A parabolic quantum dot with Dresselhaus coupling in a magnetic field

An electron in the continuum plane has H = ½π² + 4.5r² + (1/3)(σ_xπ_x − σ_yπ_y) − 0.1σ_z, with π = p + 1.25(−y, x) for a field B = 2.5, Pauli matrices σ and ħ = m = e = 1. Enclose E, the second level with J = L_z − σ_z/2 = −3/2.

Bounds, including intermediate ones, are rounded outwards (lower ones down, upper ones up). Relative gaps and percentages come from the printed numbers.

The Fock–Darwin frequencies are Ω = √(9 + 1.5625) = 3.25 and Ω ± B/2 = 4.5 and 2. With n₊ and n₋ circular quanta, L_z = n₊ − n₋ and the energy is 3.25 + 4.5n₊ + 2n₋ − 0.1σ_z. The coupling raises n₊ while turning ↓ to ↑, with the squared element (1/3·4.5)²(n₊ + 1)/3.25 = (9/13)(n₊ + 1), and raises n₋ while turning ↑ to ↓, with (16/117)(n₋ + 1). The sector is a chain with energies aᵢ and bonds bᵢ from i to i + 1:
i | n₊, n₋, spin | aᵢ | bᵢ²
0 | 0, 1, ↑ | 5.15 | 32/117
1 | 0, 2, ↓ | 7.35 | 9/13
2 | 1, 2, ↑ | 11.65 | 16/39
3 | 1, 3, ↓ | 13.85 | 18/13
4 | 2, 3, ↑ | 18.15 | 64/117
5 | 2, 4, ↓ | 20.35 | 27/13
6 | 3, 4, ↑ | 24.65 | 80/117

Cutting the chain gives upper bounds. For lower bounds, Cauchy–Schwarz trades each bond b of the tail for shifts −w and −b²/w of its two sites. If the tail then stays above ε, there are at most as many levels below ε as negative pivots dᵢ = aᵢ − ε − bᵢ²/dᵢ₊₁.

Keep 3 sites, with w alternating between 0.065 and 0.13 from b₂ on. Site 3 becomes 13.85 − 0.13 − (16/39)/0.065 ≥ 7.4083, and site 4 becomes 18.15 − 0.065 − (18/13)/0.13 ≥ 7.4341. Every two sites these rise by 4.4 and 1.2. At ε = 7.3142:
  d₂ = 4.3358 − 0.065 ≈ 4.2708
  d₁ = 0.0358 − (9/13)/4.2708 ≈ −0.126303
  d₀ = −2.1642 + (32/117)/0.126303 ≈ 0.0013
With one negative pivot, E ≥ 7.3142. The plain cut at ε = 7.3165 has
  d₂ = 4.3335
  d₁ = 0.0335 − (9/13)/4.3335 ≈ −0.126257
  d₀ = −2.1665 + (32/117)/0.126257 ≈ −0.00025
With two negative pivots, E ≤ 7.3165.

Keep 5 sites, with w alternating between 0.043 and 0.13 from b₄ on. Site 5 becomes 20.35 − 0.13 − (64/117)/0.043 ≥ 7.49887099, and site 6 becomes 24.65 − 0.043 − (27/13)/0.13 ≥ 8.63066863. Every two sites these rise by 3.3 and 1.2. At ε = 7.31430116:
  d₄ = 10.83569884 − 0.043 ≈ 10.79269884
  d₃ = 6.53569884 − (18/13)/10.79269884 ≈ 6.4074069822
  d₂ = 4.33569884 − (16/39)/6.4074069822 ≈ 4.271670378659
  d₁ = 0.03569884 − (9/13)/4.271670378659 ≈ −0.126370709132
  d₀ = −2.16430116 + (32/117)/0.126370709132 ≈ 0.0000000090
With one negative pivot, E ≥ 7.31430116. The plain cut at ε = 7.31430134 has
  d₄ = 10.83569866
  d₃ = 6.53569866 − (18/13)/10.8356987 ≈ 6.40791591
  d₂ = 4.33569866 − (16/39)/6.40791591 ≈ 4.2716752839
  d₁ = 0.03569866 − (9/13)/4.2716752839 ≈ −0.12637070302
  d₀ = −2.16430134 + (32/117)/0.12637070302 ≈ −0.000000066
With two negative pivots, E ≤ 7.31430134.

In exact arithmetic, with gaps relative to the oscillator energy 3.25:
sites | first w | lower | upper | relative gap | seconds
2 | 0.17 | 7.30 | 7.47 | 0.052 | 0.04
3 | 0.065 | 7.3142 | 7.3165 | 7.1e-4 | 0.04
4 | 0.13 | 7.314300 | 7.314345 | 1.4e-5 | 0.04
5 | 0.043 | 7.31430116 | 7.31430134 | 5.5e-8 | 0.04

The eigenstate's weights on sites 0 to 4 are about 0.0532, 0.9118, 0.0346, 3.5e-4 and 4.1e-6 (uncertified). They give ⟨σ_z⟩ ≈ −0.824. Second-order perturbation theory from site 1 gives 7.35 + (32/117)/2.2 − (9/13)/4.3 ≈ 7.313318, which is below the best lower bound by 0.030% of 3.25.

The lowest level at six values of J:
J | without the coupling | lower | upper
3/2 | 7.85 | 7.54778 | 7.54779
1/2 | 3.35 | 3.19390 | 3.19391
−1/2 | 3.15 | 3.08661 | 3.08662
−3/2 | 5.15 | 5.02669 | 5.02670
−5/2 | 7.15 | 6.96972 | 6.96973
−7/2 | 9.15 | 8.91530 | 8.91531
Of these, J = −1/2 is the lowest. Any other J has n₊ ≥ 2 or n₋ ≥ 4, so its quanta carry at least 8. Completing squares with a share 0.15 of that energy absorbs the coupling, and leaves at least 3.25 + 0.85·8 + min(0.1 − (2/13)/0.15, −0.1 − (8/117)/0.15) ≥ 9.124, so J = −1/2 is the ground state.